Solvable potentials from below for a quadratic-plus-sextic potential on the line

(a) A particle on the line has H = −d²/dx² + V with V = 2x⁶ + 2x² (ħ²/2m = 1). E₀ < E₁ < … are its levels among even states. Bound the first levels from below, each by its own solvable potential, and enclose the spacing E₁ − E₀.
(b) E₀ < E₁ < … are its levels among odd states. The rest is as in (a).

Bounds are rounded outwards (lower ones down, upper ones up). Percentages and bounds on E₁ − E₀ come from the rounded numbers as printed.

(a) By symmetry all formulas are written for x > 0.

By the min–max principle, V ≥ V₀ + C everywhere puts each level at least C above the matching level of V₀. The best V₀ can differ for each n.

Level n = 0. The harmonic potential V₀ = 9x²/4 has levels eₙ = (3/2)(4n + 1). Since
  V − V₀ + 3/64 = 2x⁶ − x²/4 + 3/64 = (x² − 1/4)²(2x² + 3/4) + x⁴/4 ≥ 0
min–max gives E₀ ≥ 3/2 − 3/64 = 93/64.

Level n = 1. The harmonic potential V₀ = 9x² has levels eₙ = 3(4n + 1). Since
  V − V₀ + 81/16 = 2x⁶ − 7x² + 81/16 = 2x²(x² − 1)² + 4(x² − 9/8)² ≥ 0
min–max gives E₁ ≥ 15 − 81/16 = 159/16.

Level n = 2. The harmonic potential V₀ = 9x² has levels eₙ = 3(4n + 1). Since
  V − V₀ + 41/8 = 2x⁶ − 7x² + 41/8 = (x² − 1)²(2x² + 2) + 2(x² − 5/4)² ≥ 0
min–max gives E₂ ≥ 27 − 41/8 = 175/8.

Upper bounds. The eigenvalues of H on any two-dimensional subspace, its Ritz values, lie above E₀ and E₁ in turn. Take φ = e^(−7x²/4) and the orthogonal χ = (x² − 1/7)φ. Matrix elements are taken as (g, Hh) = ∫(g′h′ + Vgh). Averaging over the normalized φ², ⟨xⁿ⁺²⟩/⟨xⁿ⟩ = (n + 1)/7, so ⟨x²⟩ = 1/7, ⟨x⁴⟩ = 3/49, ⟨x⁶⟩ = 15/343, ⟨x⁸⟩ = 15/343 and ⟨x¹⁰⟩ = 135/2401. Then
  (φ, Hφ) = ⟨2x⁶ + 57x²/4⟩ = 30/343 + 57/28 = 2913/1372
  (φ, Hχ) = ⟨2x⁸ − 2x⁶/7 + 57x⁴/4 − 253x²/28⟩ = 30/343 − 30/2401 + 171/196 − 253/196 = −1649/4802
  (χ, Hχ) = ⟨2x¹⁰ − 4x⁸/7 + 2801x⁶/196 − 253x⁴/14 + 1233x²/196⟩ = 270/2401 − 60/2401 + 42015/67228 − 759/686 + 1233/1372 = 16965/33614
  ‖χ‖² = ⟨x⁴ − 2x²/7 + 1/49⟩ = 3/49 − 2/49 + 1/49 = 2/49
The Ritz values solve (E − 2913/1372)(E − 16965/1372) = 2719201/941192, so E₀ ≤ 9939/1372 − √((3513/686)² + 2719201/941192) < 1.85 and E₁ ≤ 9939/1372 + √((3513/686)² + 2719201/941192) < 12.64.

So 1.45 ≤ E₀ ≤ 1.85 and 9.93 ≤ E₁ ≤ 12.64, which gives 8.08 ≤ E₁ − E₀ ≤ 11.19. Numerically (not certified) the levels are 1.840, 12.284 and 27.829, so the lower bounds 1.45, 9.93 and 21.87 miss by 3.7%, 23% and 57% of the first spacing.

(b) Writing ψ = xf(|x|) makes f a radial function in 3 dimensions, with ∇²f = f″ + 2f′/x and weight x². Below, x stands for |x|.

Level n = 0. The harmonic potential V₀ = 4x² has levels eₙ = 2(4n + 3). Since
  V − V₀ + 4/5 = 2x⁶ − 2x² + 4/5 = 2x²(x² − 1/2)² + 2(x² − 5/8)² + 3/160 ≥ 0
min–max gives E₀ ≥ 6 − 4/5 = 26/5.

Level n = 1. The harmonic potential V₀ = 9x² has levels eₙ = 3(4n + 3). Since
  V − V₀ + 41/8 = 2x⁶ − 7x² + 41/8 = (x² − 1)²(2x² + 2) + 2(x² − 5/4)² ≥ 0
min–max gives E₁ ≥ 21 − 41/8 = 127/8.

Level n = 2. The harmonic potential V₀ = 16x² has levels eₙ = 4(4n + 3). Since
  V − V₀ + 43/3 = 2x⁶ − 14x² + 43/3 = 2x²(x² − 3/2)² + 6(x² − 37/24)² + 7/96 ≥ 0
min–max gives E₂ ≥ 44 − 43/3 = 89/3.

Upper bounds. Take φ = e^(−7x²/4) and the orthogonal χ = (x² − 3/7)φ. Averaging over the normalized φ², ⟨xⁿ⁺²⟩/⟨xⁿ⟩ = (n + 3)/7, so ⟨x²⟩ = 3/7, ⟨x⁴⟩ = 15/49, ⟨x⁶⟩ = 15/49, ⟨x⁸⟩ = 135/343 and ⟨x¹⁰⟩ = 1485/2401. Then
  (φ, Hφ) = ⟨2x⁶ + 57x²/4⟩ = 30/49 + 171/28 = 1317/196
  (φ, Hχ) = ⟨2x⁸ − 6x⁶/7 + 57x⁴/4 − 367x²/28⟩ = 270/343 − 90/343 + 855/196 − 1101/196 = −501/686
  (χ, Hχ) = ⟨2x¹⁰ − 12x⁸/7 + 2865x⁶/196 − 367x⁴/14 + 2473x²/196⟩ = 2970/2401 − 1620/2401 + 42975/9604 − 5505/686 + 7419/1372 = 11619/4802
  ‖χ‖² = ⟨x⁴ − 6x²/7 + 9/49⟩ = 15/49 − 18/49 + 9/49 = 6/49
The Ritz values solve (E − 1317/196)(E − 3873/196) = 83667/19208, so E₀ ≤ 2595/196 − √((639/98)² + 83667/19208) < 6.4 and E₁ ≤ 2595/196 + √((639/98)² + 83667/19208) < 20.1.

So 5.2 ≤ E₀ ≤ 6.4 and 15.8 ≤ E₁ ≤ 20.1, which gives 9.4 ≤ E₁ − E₀ ≤ 14.9. Numerically (not certified) the levels are 6.31, 19.53 and 37.06, so the lower bounds 5.2, 15.8 and 29.6 miss by 8.4%, 28% and 56% of the first spacing.